A one-dimensional mixture of three Bose gases and one Fermi gas with contact repulsion

Spinless particles fill an infinite line, with ħ = 1, total density 1 and pair potentials λc δ(x − x′). We bound the ground-state energy per particle, E, at λ = 0.02, 0.1, 0.5 and 5.

Species | Density | Mass | c with A | c with B | c with C | c with D
A (boson) | 0.6 | 1 | 6 | 2 | 3 | 5
B (boson) | 0.1 | 1 | 2 | 2 | 4 | 2
C (boson) | 0.1 | 1 | 3 | 4 | 5 | 2
D (fermion) | 0.2 | 1 | 5 | 2 | 2 | –

Bounds on E and e(γ) are rounded outwards (lower ones down, upper ones up). Gaps come from the printed numbers.

A Lieb–Liniger gas of density n, inverse mass μ and coupling g has the energy density μn³e(γ)/2, with γ = g/(μn). Here e rises from γ at weak coupling to π²/3, and is enclosed from its integral equation, at the unrounded γ. The lowest state of any symmetry is bosonic, so this is a lower bound for any set of species that share μ and g. Split H into such pieces, where the μ's of those that hold a species add to at most its 1/mass, and the g's of those that hold a pair to at most its λc. The pieces' energies add to a lower bound. Like fermions never meet, so their coupling counts as ∞.

λ | Piece | n | μ | g | γ | e(γ) ≥ | Energy
0.02 | ABCD | 1 | 0.14 | 0.04 | 0.286 | 0.2261 | 0.01583
0.02 | AC | 0.7 | 0.69 | 0.02 | 0.0414 | 0.03794 | 0.00449
0.02 | AD | 0.8 | 0.167 | 0.06 | 0.449 | 0.3343 | 0.01429
0.02 | C | 0.1 | 0.17 | 0.04 | 2.35 | 1.166 | 0.00010
0.02 | D | 0.2 | 0.693 | ∞ | ∞ | 3.289 | 0.00912
So E ≥ 0.0438. Unused coupling: BC 0.04.
0.1 | ABCD | 1 | 0.39 | 0.2 | 0.513 | 0.3738 | 0.07289
0.1 | AC | 0.7 | 0.18 | 0.1 | 0.794 | 0.5337 | 0.01648
0.1 | AD | 0.8 | 0.427 | 0.3 | 0.878 | 0.5780 | 0.06318
0.1 | C | 0.1 | 0.43 | 0.2 | 4.65 | 1.709 | 0.00037
0.1 | D | 0.2 | 0.183 | ∞ | ∞ | 3.289 | 0.00241
So E ≥ 0.1553. Unused coupling: BC 0.2.
0.5 | ABCD | 1 | 0.43 | 1 | 2.33 | 1.158 | 0.2490
0.5 | AC | 0.7 | 0.12 | 0.5 | 5.95 | 1.912 | 0.0393
0.5 | AD | 0.8 | 0.45 | 1.5 | 4.17 | 1.618 | 0.1864
0.5 | C | 0.1 | 0.45 | 1 | 22.2 | 2.773 | 0.0006
0.5 | D | 0.2 | 0.12 | ∞ | ∞ | 3.289 | 0.0016
So E ≥ 0.476. Unused coupling: BC 1.
5 | ABCD | 1 | 0.95 | 10 | 10.5 | 2.346 | 1.1144
5 | AD | 0.8 | 0.0483 | 15 | 388 | 3.256 | 0.0403
5 | A | 0.6 | 0.0017 | 5 | 4900 | 3.287 | 0.0006
5 | C | 0.1 | 0.05 | 15 | 3000 | 3.285 | 0.0001
5 | D | 0.2 | 0.0017 | ∞ | ∞ | 3.289 | 0.00002
So E ≥ 1.155. Unused coupling: AC 5, BC 10.

From above, a group of species shares one Lieb–Liniger wavefunction, with μ averaged over its particles and g over its pairs. Groups that overlap are independent, and add the mean field λc n n′ for each two of their species. Separate domains divide the line; n is then the density inside one, and its energy is weighted by its share.

λ | Group | Domain (share) | n | μ | g | γ | e(γ) ≤ | Energy
0.02 | A | 1 (1) | 0.6 | 1 | 0.12 | 0.200 | 0.1647 | 0.01779
0.02 | BC | 1 (1) | 0.2 | 1 | 0.075 | 0.375 | 0.2866 | 0.00115
0.02 | D | 1 (1) | 0.2 | 1 | ∞ | ∞ | 3.290 | 0.01316
Mean field adds 0.01960, so E ≤ 0.0517.
0.1 | A | 1 (1) | 0.6 | 1 | 0.6 | 1.00 | 0.6393 | 0.06904
0.1 | BC | 1 (1) | 0.2 | 1 | 0.375 | 1.88 | 1.007 | 0.00403
0.1 | D | 1 (1) | 0.2 | 1 | ∞ | ∞ | 3.290 | 0.01316
Mean field adds 0.09800, so E ≤ 0.1843.
0.5 | A | 1 (0.62) | 30/31 | 1 | 3 | 3.10 | 1.3781 | 0.3872
0.5 | BC | 2 (0.38) | 10/19 | 1 | 1.875 | 3.56 | 1.4898 | 0.0413
0.5 | D | 2 (0.38) | 10/19 | 1 | ∞ | ∞ | 3.2899 | 0.0911
Mean field adds 0.1053, so E ≤ 0.625.
5 | AC | 1 (0.7) | 1 | 1 | 1285/49 | 26.2 | 2.843 | 0.9951
5 | B | 2 (0.09) | 10/9 | 1 | 10 | 9.00 | 2.235 | 0.1380
5 | D | 3 (0.21) | 20/21 | 1 | ∞ | ∞ | 3.290 | 0.2984
So E ≤ 1.432.

Method | λ = 0.02 | λ = 0.1 | λ = 0.5 | λ = 5
E ≥, pieces of one species (0.03 s per λ) | 0.0314 | 0.0835 | 0.206 | 0.344
E ≥, pieces of up to two species (0.1 s) | 0.0387 | 0.1311 | 0.385 | 0.756
E ≥, pieces of up to three species (0.2 s) | 0.0434 | 0.1534 | 0.465 | 1.010
E ≥, pieces of up to four species (0.2 s) | 0.0438 | 0.1553 | 0.476 | 1.155
E ≤, all independent | 0.0519 | 0.1857 | 0.717 | 5.445
E ≤, one group | 1.6450 | 1.6450 | 1.645 | 1.645
E ≤, all apart | 0.1108 | 0.2931 | 0.733 | 1.446
E ≤, best grouping | 0.0517 | 0.1843 | 0.625 | 1.432
best gap/upper bound | 15% | 16% | 24% | 19%